Charge transfer with four strictly correlated electrons on 8 sites of a triangular lattice

A finite lattice model has four electrons, at most one per site. Along two unit vectors at 60°, the sites are A (1,0), B (2,0), C (3,0), D (1,1), E (2,1), F (0,2), G (1,2), H (2,2):

  A B C
   D E
  F G H

The softened Coulomb pair energy 120/√(r² + 2) is rounded to w = 69, 54, 49, 40 at squared distances r² = 1, 3, 4, 7. For 0 ≤ x ≤ 0.8 the mean occupations are ρ = A 0.5, B 1 − x, C 0.4, D 1 − x, E 0.5, F 0.2 + x, G 0.3, H 0.1 + x. A plan is a mixture of configurations (lists of occupied sites) with these means, and V(x) is the least mean repulsion of any plan.

The pair energies are
   B  C  D  E  F  G  H
A 69 49 69 54 54 49 40
B    69 69 69 49 54 49
C       54 69 40 49 54
D          69 69 69 54
E             54 69 69
F                69 49
G                   69

Lower bounds. For a potential u on the sites, let c be the least of repulsion minus summed u over the 70 configurations. Averaging over a plan gives V(x) ≥ c + Σ u_i ρ_i(x), a line of slope u_F + u_H − u_B − u_D. Each u below is optimal at the stated x, and a configuration that attains c is in brackets.
1. At x = 0, u = (30, 55, 20, 60, 49, 10, 24, 0) has c = 399 − 194 = 205 (ABDE) and Σuρ = 171.7 − 105x, so V ≥ 376.7 − 105x.
2. At x = 0.8, u = (0, 19, 6, 34, 40, 16, 40, 16) has c = 310 − 62 = 248 (ACFG) and Σuρ = 92.2 − 21x, so V ≥ 340.2 − 21x.
3. Lines 1 and 2 cross at x ≈ 0.43, where u = (6, 30, 5, 40, 40, 0, 19, 0) has c = 364 − 95 = 269 (ABEG) and Σuρ = 100.7 − 70x, so V ≥ 369.7 − 70x.
4. Lines 1 and 3 cross at x = 0.2, where u = (11, 40, 10, 41, 40, 0, 15, 0) has c = 350 − 92 = 258 (ABDH) and Σuρ = 115 − 81x, so V ≥ 373 − 81x.
5. Lines 2 and 3 cross at x ≈ 0.60, where u = (0, 19, 0, 35, 35, 6, 31, 6) has c = 339 − 66 = 273 (ACDG) and Σuρ = 82.6 − 42x, so V ≥ 355.6 − 42x.
6. Lines 1 and 4 cross at x ≈ 0.15, where u = (19, 44, 14, 49, 44, 4, 19, 0) has c = 350 − 112 = 238 (ABDH) and Σuρ = 136.6 − 89x, so V ≥ 374.6 − 89x.
7. Lines 3 and 4 cross at x = 0.3, where u = (6, 31, 6, 40, 40, 0, 19, 0) has c = 364 − 96 = 268 (ABEG) and Σuρ = 102.1 − 71x, so V ≥ 370.1 − 71x.
8. Lines 3 and 5 cross at x ≈ 0.50, where u = (0, 19, 0, 34, 34, 5, 24, 0) has c = 339 − 58 = 281 (ACDG) and Σuρ = 78.2 − 48x, so V ≥ 359.2 − 48x.
9. Lines 2 and 5 cross at x ≈ 0.73, where u = (0, 19, 0, 35, 35, 10, 35, 10) has c = 310 − 45 = 265 (ACFG) and Σuρ = 85 − 34x, so V ≥ 350 − 34x.
10. Lines 1 and 6 cross at x ≈ 0.13, where u = (29, 54, 19, 59, 49, 9, 24, 0) has c = 399 − 191 = 208 (ABDE) and Σuρ = 168.6 − 104x, so V ≥ 376.6 − 104x.
11. Lines 4 and 7 cross at x = 0.29, where u = (10, 39, 10, 40, 40, 0, 15, 0) has c = 349 − 89 = 260 (ABEF) and Σuρ = 112.5 − 79x, so V ≥ 372.5 − 79x.
12. Lines 3 and 8 cross at x ≈ 0.48, where u = (6, 25, 0, 40, 40, 5, 24, 0) has c = 364 − 95 = 269 (ABEG) and Σuρ = 96.2 − 60x, so V ≥ 365.2 − 60x.
13. Lines 2 and 9 cross at x ≈ 0.75, where u = (0, 19, 5, 35, 40, 15, 40, 15) has c = 310 − 60 = 250 (ACFG) and Σuρ = 92.5 − 24x, so V ≥ 342.5 − 24x.

Upper bounds. At both ends, and wherever the highest line changes, a plan attains it:
x = 0: 0.4 ABDE + 0.3 BCDG + 0.1 ABDH + 0.1 BCDF + 0.1 BDEF costs 0.4·399 + 0.3·364 + 0.1·350 + 0.1·350 + 0.1·379 = 376.7.
Lines 1 and 10, x = 0.1: 0.3 BCDG + 0.2 ABDH + 0.2 BDEF + 0.1 ABDE + 0.1 ABEF + 0.1 ACDE costs 0.3·364 + 0.2·350 + 0.2·379 + 0.1·399 + 0.1·349 + 0.1·364 = 366.2.
Lines 10 and 6, x = 2/15: 4/15 BCDG + 7/30 ABDH + 7/30 BDEF + 2/15 ACDE + 0.1 ABEF + 1/30 ABEG costs (4/15)·364 + (7/30)·350 + (7/30)·379 + (2/15)·364 + 0.1·349 + (1/30)·364 = 5441/15.
Lines 6 and 4, x = 1.6/8 = 0.2: 0.3 BDEF + 0.2 ACDH + 0.2 BCDG + 0.1 ABDH + 0.1 ABEF + 0.1 ABEG costs 0.3·379 + 0.2·320 + 0.2·364 + 0.1·350 + 0.1·349 + 0.1·364 = 356.8.
Lines 4 and 11, x = 0.5/2 = 0.25: 0.25 ACDH + 0.25 BDEF + 0.15 ABEG + 0.15 BCDG + 0.1 ABEF + 0.1 BDFH costs 0.25·320 + 0.25·379 + 0.15·364 + 0.15·364 + 0.1·349 + 0.1·339 = 352.75.
Lines 11 and 7, x = 2.4/8 = 0.3: 0.2 ABEG + 0.2 ACDH + 0.2 BDEF + 0.2 BDFH + 0.1 ACEF + 0.1 BCDG costs 0.2·364 + 0.2·320 + 0.2·379 + 0.2·339 + 0.1·320 + 0.1·364 = 348.8.
Lines 7 and 3, x = 0.4: 0.2 ACDG + 0.2 BDFH + 0.2 BEFH + 0.1 ABEG + 0.1 ACDH + 0.1 ACEF + 0.1 BDEF costs 0.2·339 + 0.2·339 + 0.2·339 + 0.1·364 + 0.1·320 + 0.1·320 + 0.1·379 = 341.7.
Lines 3 and 12, x = 4.5/10 = 0.45: 0.25 ACDG + 0.25 BDFH + 0.25 BEFH + 0.15 ACEF + 0.05 ABEG + 0.05 ADEH costs 0.25·339 + 0.25·339 + 0.25·339 + 0.15·320 + 0.05·364 + 0.05·355 = 338.2.
Lines 12 and 8, x = 6/12 = 0.5: 0.3 ACDG + 0.3 BEFH + 0.2 BDFH + 0.1 ACEF + 0.1 AEFH costs 0.3·339 + 0.3·339 + 0.2·339 + 0.1·320 + 0.1·320 = 335.2.
Lines 8 and 5, x = 3.6/6 = 0.6: 0.3 BEFH + 0.2 ACDG + 0.2 AEFH + 0.1 ACFG + 0.1 BDFH + 0.1 CDFH costs 0.3·339 + 0.2·339 + 0.2·320 + 0.1·310 + 0.1·339 + 0.1·320 = 330.4.
Lines 5 and 9, x = 5.6/8 = 0.7: 0.3 AEFH + 0.2 ACFG + 0.2 BEFH + 0.2 CDFH + 0.1 BDGH costs 0.3·320 + 0.2·310 + 0.2·339 + 0.2·320 + 0.1·364 = 326.2.
Lines 9 and 13, x = 7.5/10 = 0.75: 0.35 AEFH + 0.25 CDFH + 0.1 ACFG + 0.1 BEFH + 0.1 BFGH + 0.05 ACGH + 0.05 BEFG costs 0.35·320 + 0.25·320 + 0.1·310 + 0.1·339 + 0.1·339 + 0.05·310 + 0.05·364 = 324.5.
Lines 13 and 2, x = 2.3/3 = 23/30: 11/30 AEFH + 7/30 CDFH + 2/15 BFGH + 0.1 ACFG + 0.1 BEFH + 1/30 ACGH + 1/30 CEFG costs (11/30)·320 + (7/30)·320 + (2/15)·339 + 0.1·310 + 0.1·339 + (1/30)·310 + (1/30)·350 = 324.1.
x = 0.8: 0.4 AEFH + 0.2 BFGH + 0.2 CDFH + 0.1 ACFH + 0.1 CEFG costs 0.4·320 + 0.2·339 + 0.2·320 + 0.1·286 + 0.1·350 = 323.4.
Mixing neighbouring plans attains it in between, so V is exact throughout. Its greatest sag below its end-to-end chord is 8.52, and relative to that the largest gap was 96% with 2 lines, 32% with 3 or 4, 6.8% with 5 to 7, 3.2% with 8 to 11 and 0.45% with 12.

At a kink two potentials are optimal, so their difference stops a combination of counts n from fluctuating:
x | slope | in every optimal plan
0.1 | −105 → −104 | n(EGH) = 1
2/15 | −104 → −89 | n(H) − n(ABD) = −2
0.2 | −89 → −81 | n(H) − n(AD) = −1
0.25 | −81 → −79 | n(ABD) = 2
0.3 | −79 → −71 | n(G) − n(AC) − 2n(B) = −2
0.4 | −71 → −70 | n(BC) = 1
0.45 | −70 → −60 | n(FG) − n(BC) = 0
0.5 | −60 → −48 | n(CFGH) = 2
0.6 | −48 → −42 | 7n(G) + 6n(H) + n(DEF) = 8, and also n(GH) = 1
0.7 | −42 → −34 | n(FGH) = 2
0.75 | −34 → −24 | n(ABD) = 1
23/30 | −24 → −21 | n(CFH) − n(D) = 2
For any bias b between −104 and −89, V(x) − bx is least at x = 2/15.